The ground-state spin of Mn₇ as a ring of 7 with third-neighbour bonds

All 7 sites are Mn³⁺ (s = 2). H = Σ J Sᵢ·Sⱼ over 14 bonds (model values, cm⁻¹):
J = 20 on 1–2, 1–7, 2–3, 3–4, 4–5, 5–6, 6–7
J = −4 on 1–4, 1–5, 2–5, 2–6, 3–6, 3–7, 4–7
Without diagonalizing, which total spin from 0 to 14 has the least energy E(S)? M is the total Sᶻ.

Bounds are rounded outwards (lower ones down, upper ones up). Differences and the percentage come from the printed bounds.

Lieb–Mattis fails on the loop 1–2–5–1, with its 1 antiferromagnetic bond. A best collinear state turns 2, 4, 6 down and frustrates 1–4, 1–7, 2–5, 3–6, 4–7, for an energy −672 + 2×144 = −384 and |M| = 2.

S(A) sums the spins on the sites A, and a ⊗ b → c gives the sizes of two spins and of their sum. In a coupled state Sᵢ acts as gᵢS(A) (projection theorem), with g = 1 at first. Joining A to B adds the energy K times the product S(A)·S(B), where K = Σ J gᵢgⱼ over the bonds between them:
  Align S(3,5) to 4: g = 1/2.
  S(3,5) with S₄, 4 ⊗ 2 → 2: product (6 − 20 − 6)/2 = −10, K = 2×20×(1/2) = 20, energy −200; g scales by (20 − 10)/6 = 5/3 and −2/3.
  S₆ with S₇, 2 ⊗ 2 → 2: product (6 − 6 − 6)/2 = −3, K = 20, energy −60; g scales by 1/2 and 1/2.
  S₂ with S(6,7), 2 ⊗ 2 → 4: product (20 − 6 − 6)/2 = 4, K = −4×(1/2) = −2, energy −8; g scales by 1/2 and 1/2.
  S₁ with S(2,6,7), 2 ⊗ 4 → 2: product (6 − 6 − 20)/2 = −10, K = 20×(1/2) + 20×(1/4) = 15, energy −150; g scales by (6 − 10)/6 = −2/3 and 5/3.
  S(1,2,6,7) with S(3,4,5), 2 ⊗ 2 → 0: product (0 − 6 − 6)/2 = −6, K = −4×(−2/3)×(−2/3) − 4×(−2/3)×(5/6) + 20×(5/6)×(5/6) − 4×(5/6)×(5/6) − 2×4×(5/12)×(5/6) + 20×(5/12)×(5/6) − 4×(−2/3)×(5/12) = 101/6, energy −101.
So min E ≤ −200 − 60 − 8 − 150 − 101 = −519, with S = 0. A matrix-product state certifies E(0) ≤ −610.64. Any sector with a lower bound above that is out.

Split H − 80M into solvable pieces, whose minima add up to a lower bound. M′ is a piece's own M:
  20 S₁·S₂ − 40M′ is least at 2 ⊗ 2 → 1: 20×(−5) − 40×1 = −140; likewise S₁·S₇, S₂·S₃, S₃·S₄, S₄·S₅, S₅·S₆ and S₆·S₇
  −4 S₁·S₄ is least at 2 ⊗ 2 → 4: 4×(−4) = −16; likewise S₁·S₅, S₂·S₅, S₂·S₆, S₃·S₆, S₃·S₇ and S₄·S₇
The pieces' fields total 2×40 = 80 on every site. The sum is −7×140 − 7×16 = −1092, so at M = S, E(S) ≥ −1092 + 80S. That reaches −610.64 at S ≈ 6.02, and excludes S ≥ 7.

A moment bound minimizes ⟨H⟩ requiring only ⟨O†O⟩ ≥ 0 for spin polynomials O of a given degree (at degree 3, scalars and vectors on connected sites), and that S² acts as S(S+1) in the moments used. Optimality adds two facts about a sector's lowest state: ⟨[H, Sᵢ·Sⱼ×Sₖ]⟩ = 0, and ⟨[O, [H, O]]⟩ ≥ 0 for O = Σ c Sᵢ·Sⱼ. Certified bounds on E(S) (costs are for S = 0), with a dash where one wasn't run:
S | multiplets | degree 1 (3 moments, <0.1 s) ≥ | degree 2 (27, <0.1 s) ≥ | + optimality (27, <0.1 s) ≥ | + degree 3 (154, 1 s) ≥ | trial ≤
0 | 260 | −719.44 | −613.94 | −613.51 | −610.67 | −610.64
1 | 735 | −709.97 | −604.88 | −604.16 | −598.83 | −594.83
2 | 1085 | −691.04 | −586.74 | – | – | –
3 | 1260 | −662.64 | −558.55 | – | – | –
4 | 1260 | −624.78 | −519.59 | – | – | –
5 | 1120 | −577.45 | – | – | – | –
6 | 895 | −520.66 | – | – | – | –
The spins not listed are already excluded.

Degree 1 removes S = 5 and 6; degree 2 removes S = 1 to 4. E(0) is enclosed to 0.03 cm⁻¹ (0.0049% of 610.64). So the ground state has S = 0, and not the collinear 2. The lowest level of another spin lies between −598.83 + 610.64 = 11.81 and −594.83 + 610.67 = 15.84 cm⁻¹ higher.

Uncertified, symmetrized ⟨Sᵢ·Sⱼ⟩ at S = 0 in the last relaxation (trial state in brackets), for one bond of each symmetry class: −4.51 (−4.51) on 1–2, −0.76 (−0.76) on 1–4.